Heat-bath dynamics of sequences of 4 letters with forbidden neighbours

Each site of an infinite chain holds one of a, b, c, d. There may be no string cb or da. All allowed configurations have equal weight. At rate 1 each site is redrawn given all the others. Bound the generator's gap Δ in equilibrium.

All bounds are rounded outwards (lower ones down, upper ones up). The percentage width comes from the printed bounds, as does the percentage after “at least”, which is rounded down.

Minus the generator is H = Σhᵢ, with projectors hᵢ = 1 − (conditional average over site i). In each context, with a dot for that site, the odds of a:b:c:d are
1:1:1:0 in a·a b·a
1:1:0:1 in a·b b·b
1:1:1:1 in a·c a·d b·c b·d
1:0:1:0 in c·a
1:0:0:1 in c·b
1:0:1:1 in c·c c·d
0:1:1:0 in d·a
0:1:0:1 in d·b
0:1:1:1 in d·c d·d
The moves connect all fillings of 2 or more sites, so only constants are invariant.

Path coupling gives Δ ≥ κ if a one-site difference between two copies always heals faster, by κ, than it spreads. The same update rule extends to forbidden configurations, so the copies may pass through those. The difference heals at rate 1, and spreads at the total variation by which it shifts a neighbour's law. When the site beyond is a, b, c, d, that is:
difference | left | right | worst total
a/b | 1/3, 1/3, 1/2, 1/2 | 0, 0, 0, 0 | 1/2
a/c | 1/4, 1/4, 1/3, 1/3 | 1/3, 1/3, 1/4, 1/4 | 2/3
a/d | 1/4, 1/4, 1/3, 1/3 | 1/3, 1/3, 1/4, 1/4 | 2/3
b/c | 1/4, 1/4, 1/3, 1/3 | 1/3, 1/3, 1/4, 1/4 | 2/3
b/d | 1/4, 1/4, 1/3, 1/3 | 1/3, 1/3, 1/4, 1/4 | 2/3
c/d | 0, 0, 0, 0 | 1/2, 1/2, 1/3, 1/3 | 1/2
So κ = 1 − 2/3 = 1/3.

H² is H plus anticommutators, and only nearby ones can be negative. They obey {hᵢ,hⱼ} ≥ −c(hᵢ + hⱼ), with c the largest canonical correlation below 1 between the two sites, given the rest. The leading cases, one for each nonzero value:
context | joint weights | c²
a··a | [[1,1,1,0], [1,1,1,0], [1,0,1,0], [0,1,1,0]] | (36x − 1)(6x − 1) = 0, x = 1/6
a··c | [[1,1,1,1], [1,1,1,1], [1,0,1,1], [0,1,1,1]] | (36x − 1)(9x − 1) = 0, x = 1/9
c··a | [[1,1,1,0], [0,0,0,0], [1,0,1,0], [0,1,1,0]] | (36x − 1)(4x − 1) = 0, x = 1/4
So c ≤ 1/2: H² ≥ (1 − 2c)H just fails.

The transfer matrix on a, b, c, d is [[1,1,1,1], [1,1,1,1], [1,0,1,1], [0,1,1,1]]. From x²(x² − 4x + 2) = 0 its top eigenvalue is 2 + √2, with left vector (1, 1, 1.414, 1.414) and right (1, 1, 0.7071, 0.7071). Unrounded, these give P(aa) = 0.073, P(ab) = 0.073, P(ac) = 0.052, P(ad) = 0.052, P(ba) = 0.073, P(bb) = 0.073, P(bc) = 0.052, P(bd) = 0.052, P(ca) = 0.104, P(cc) = 0.073, P(cd) = 0.073, P(db) = 0.104, P(dc) = 0.073, P(dd) = 0.073.

Upper bounds. A test function Σₓe^(ikx)uₓ gives Δ ≤ f/S, its Dirichlet form over its variance, per site. Below, [w] is 1 where the string w occurs and 0 elsewhere. For u = [a] at k = 0, f sums probability × rate × |change|² over one direction of each move that contributes: a(b→a)a 0.02145 × 1/3 × 1; a(b→a)b 0.02145 × 1/3 × 1; a(b→a)c 0.01517 × 1/4 × 1; a(b→a)d 0.01517 × 1/4 × 1; a(c→a)a 0.02145 × 1/3 × 1; a(c→a)c 0.01517 × 1/4 × 1; a(c→a)d 0.01517 × 1/4 × 1; a(d→a)b 0.02145 × 1/3 × 1; a(d→a)c 0.01517 × 1/4 × 1; a(d→a)d 0.01517 × 1/4 × 1; b(b→a)a 0.02145 × 1/3 × 1; b(b→a)b 0.02145 × 1/3 × 1; b(b→a)c 0.01517 × 1/4 × 1; b(b→a)d 0.01517 × 1/4 × 1; b(c→a)a 0.02145 × 1/3 × 1; b(c→a)c 0.01517 × 1/4 × 1; b(c→a)d 0.01517 × 1/4 × 1; b(d→a)b 0.02145 × 1/3 × 1; b(d→a)c 0.01517 × 1/4 × 1; b(d→a)d 0.01517 × 1/4 × 1; c(c→a)a 0.03033 × 1/2 × 1; c(c→a)c 0.02145 × 1/3 × 1; c(c→a)d 0.02145 × 1/3 × 1; c(d→a)b 0.03033 × 1/2 × 1; c(d→a)c 0.02145 × 1/3 × 1; c(d→a)d 0.02145 × 1/3 × 1. S is the Fourier sum of the covariances at all distances, and both come from unrounded values. The best few distinct bounds from each length of string, with k the best multiple of π/2 or π/3 for each u:
u | mean | covariance at distance 0, 1, … | k | S | f | Δ ≤
[a] | 0.250 | 0.188, 0.0107, 0.00184 | 0 | 0.2134 | 0.1616 | 0.758
[a] − [b] | 0 | 0.500, 0, 0 | 0 | 0.500 | 0.411 | 0.822
[a] − [c] | 0 | 0.500, −0.00888, 0.00736 | π | 0.5303 | 0.4411 | 0.832
[a] − [d] | 0 | 0.500, 0.0947, 0.00736 | 0 | 0.707 | 0.441 | 0.624
[aa] | 0.0732 | 0.0679, 0.0161, 0.000920 | 0 | 0.1023 | 0.1237 | 1.21
[ca] | 0.104 | 0.0928, −0.0107, −0.00184 | π/3 | 0.0846 | 0.103 | 1.22
Optimizing u on 2, 3, 4, 5 sites (10, 34, 116, 396 parameters, 0.6 s) gives Δ ≤ 0.5801, 0.5763, 0.5762, 0.5762.

Lower bounds. Let εₘ be the least nonzero level of m consecutive terms with the worst fixed boundary. Terms more than 1 apart commute, so their products are ≥ 0, and ‖h‖ ≤ 1. Squaring the block and adding its translates, as Knabe did, then gives Δ ≥ (mεₘ − 1)/(m − 1). Gosset and Mozgunov's weights j(m + 1 − j) on the terms give (25/21)(ε₄ − 1/5) at m = 4. A semidefinite program also finds a γ for which H² − γH splits into positive m-term pieces and positive distant products, so Δ ≥ γ.
m | largest matrix | εₘ ≥ | that boundary | Knabe | Gosset–Mozgunov | unknowns in the program | γ | seconds
2 | 14 | 1/2 | c…a | none | none | 52 | 0.459 | 0.06
3 | 48 | 0.5319 | c…a | 0.297 | 0.322 | 808 | 0.5717 | 0.3
4 | 164 | 0.5380 | c…a | 0.384 | 0.402 | – | not run | 0.08

So 0.5717 ≤ Δ ≤ 0.5762, a width of 0.78% of the upper bound. The level ε₄ ≤ 0.5381, with 25, 25, 25, 25% of its energy on successive terms (averaged over its degenerate states), lies at least 5.8% below Δ: the ends put it inside the bulk gap.